Temple's bound with a proved gap for an open sawtooth chain of 8 triangles in the Hubbard model

The 17 sites have one orbital each, and the 24 bonds are 1–2–…–9, 1–10, 2–10, 2–11, 3–11, 3–12, 4–12, 4–13, 5–13, 5–14, 6–14, 6–15, 7–15, 7–16, 8–16, 8–17 and 9–17. The Hamiltonian is H = −t Σ hᵢⱼ + U Σ nᵢ↑nᵢ↓, where hᵢⱼ = Σσ (c†ᵢσ cⱼσ + h.c.) hops along a bond. Here t = 1 and U = 6, so energies are in units of t.

With four electrons and total spin 0, this finite lattice model has 6,936 multiplets, with energies E₀ ≤ E₁ ≤ …. We bound E₀ from both sides, using only products of the Hamiltonian with vectors.

Bounds are rounded outwards: lower ones (including Temple's ρ) down, and upper ones (the mean energies) up. Differences and percentages come from the printed numbers.

Temple's inequality says that a state with mean energy m and variance σ² gives E₀ ≥ m − σ²/(ρ − m), provided that m < ρ ≤ E₁. It follows from ⟨(H − E₀)(H − ρ)⟩ ≥ 0. A Ritz value for E₁ is an upper bound, so it can't serve as ρ. But the repulsion is positive, so no level Eⱼ falls as U grows, and at U = 0 all are known. The one-electron levels are −3.1359, −2.8468, −2.4014, −1.8525, −1.2696, −0.7338, −0.3223, −0.0782, 1 (twice), 1.2458, 1.2777, 1.3398, 1.4454, 1.6025, 1.7882 and 1.9411. Listing their occupations from the lowest up, the free singlets begin:

level | occupations | energy
E₀ | 22 | −11.9654
E₁ | 211 | −11.5200
E₂ | 121 | −11.2309
E₃ | 202 | −11.0746
E₄ | 2101 | −10.9711
E₅ | 112 | −10.7855

The free E₁ gives ρ = −11.521, but at U = 6 the best trial state has m = −11.0775457, which is above it. So start from E₅ ≥ −10.786 and raise U in steps, with the start and the steps planned from the numerical low spectrum up to the final U. Eⱼ ≥ x means that at most j levels lie below x, so finding i of them in a window under x leaves at most j − i below the window, there and at all larger U. Residuals verify each value to 10⁻⁴ (0.2 s in all, without the planning).

U | known | eigenvalues found below that | conclusion
0.6 | E₅ ≥ −10.786 | −10.7889 | E₄ ≥ −10.789
1.05 | E₄ ≥ −10.789 | −10.8037 | E₃ ≥ −10.804
1.9 | E₃ ≥ −10.804 | −10.8127 | E₂ ≥ −10.813
3.3 | E₂ ≥ −10.813 | −10.8171 | E₁ ≥ −10.818

So ρ = −10.818 is valid at U = 6, whereas such a chain from E₃ or E₄ is estimated to end near −11.09 or −11.00. The trial states are Lanczos vectors grown from the free ground singlet, which has Σ⟨nᵢ↑nᵢ↓⟩ = 4×0.00215 + 2×0.02889 + 2×0.05254 + 2×0.03515 + 0.02225 + 2×0.00838 + 2×0.00816 + 2×0.00411 = 0.30531, and so m ≈ −11.9654 + 6×0.30531. The tridiagonal matrix begins with −10.13, 0.98, 3.99, 3.21, −0.53 on its diagonal and 3.01, 3.90, 10.19, 3.92 beside it. Lehmann's bound is Temple's for the vector of the same Krylov space that makes it highest. Widths are shares of the 0.945 that m gains in all.

Lanczos steps | m ≥ E₀ | σ² | ρ − m | Temple | width | Lehmann | width
0 | −10.133 | 9.04 | −0.685 | no bound | – | no bound | –
1 | −10.8951 | 0.917 | 0.0771 | −22.8 | 1260% | −22.3 | 1207%
2 | −10.961 | 0.495 | 0.143 | −14.5 | 374% | −13.28 | 245%
3 | −11.033 | 0.159 | 0.215 | −11.78 | 79% | −11.54 | 54%
4 | −11.052 | 0.0976 | 0.234 | −11.47 | 44% | −11.28 | 24%
6 | −11.0722 | 0.0208 | 0.2542 | −11.155 | 8.8% | −11.115 | 4.5%
8 | −11.075 | 0.00543 | 0.257 | −11.097 | 2.3% | −11.087 | 1.3%
10 | −11.0770 | 0.00153 | 0.2590 | −11.0830 | 0.63% | −11.0799 | 0.31%
12 | −11.07738 | 0.000585 | 0.25938 | −11.0797 | 0.25% | −11.07829 | 0.096%
15 | −11.077506 | 0.000108 | 0.259506 | −11.07793 | 0.045% | −11.07767 | 0.017%
20 | −11.0775457 | 0.0000116 | 0.2595457 | −11.077591 | 0.0048% | −11.077561 | 0.0016%

Taking E₀ ≈ −11.0775457, after six steps the upper bound is off by 0.0053 and Temple's by 0.077. The inequality allows the admixed states to sit at ρ, 0.260 above E₀, while their typical excitation energy σ²/(m − E₀) is 0.0208/0.0053 ≈ 3.9. The numerical E₁ ≈ −10.551 in place of ρ would narrow Temple's last bracket by a factor of 2.03. Temple's last bound is −11.077591, and Lehmann's best gives −11.077561 ≤ E₀ ≤ −11.0775457. This singlet is nondegenerate, with the next at least 0.2595457 higher.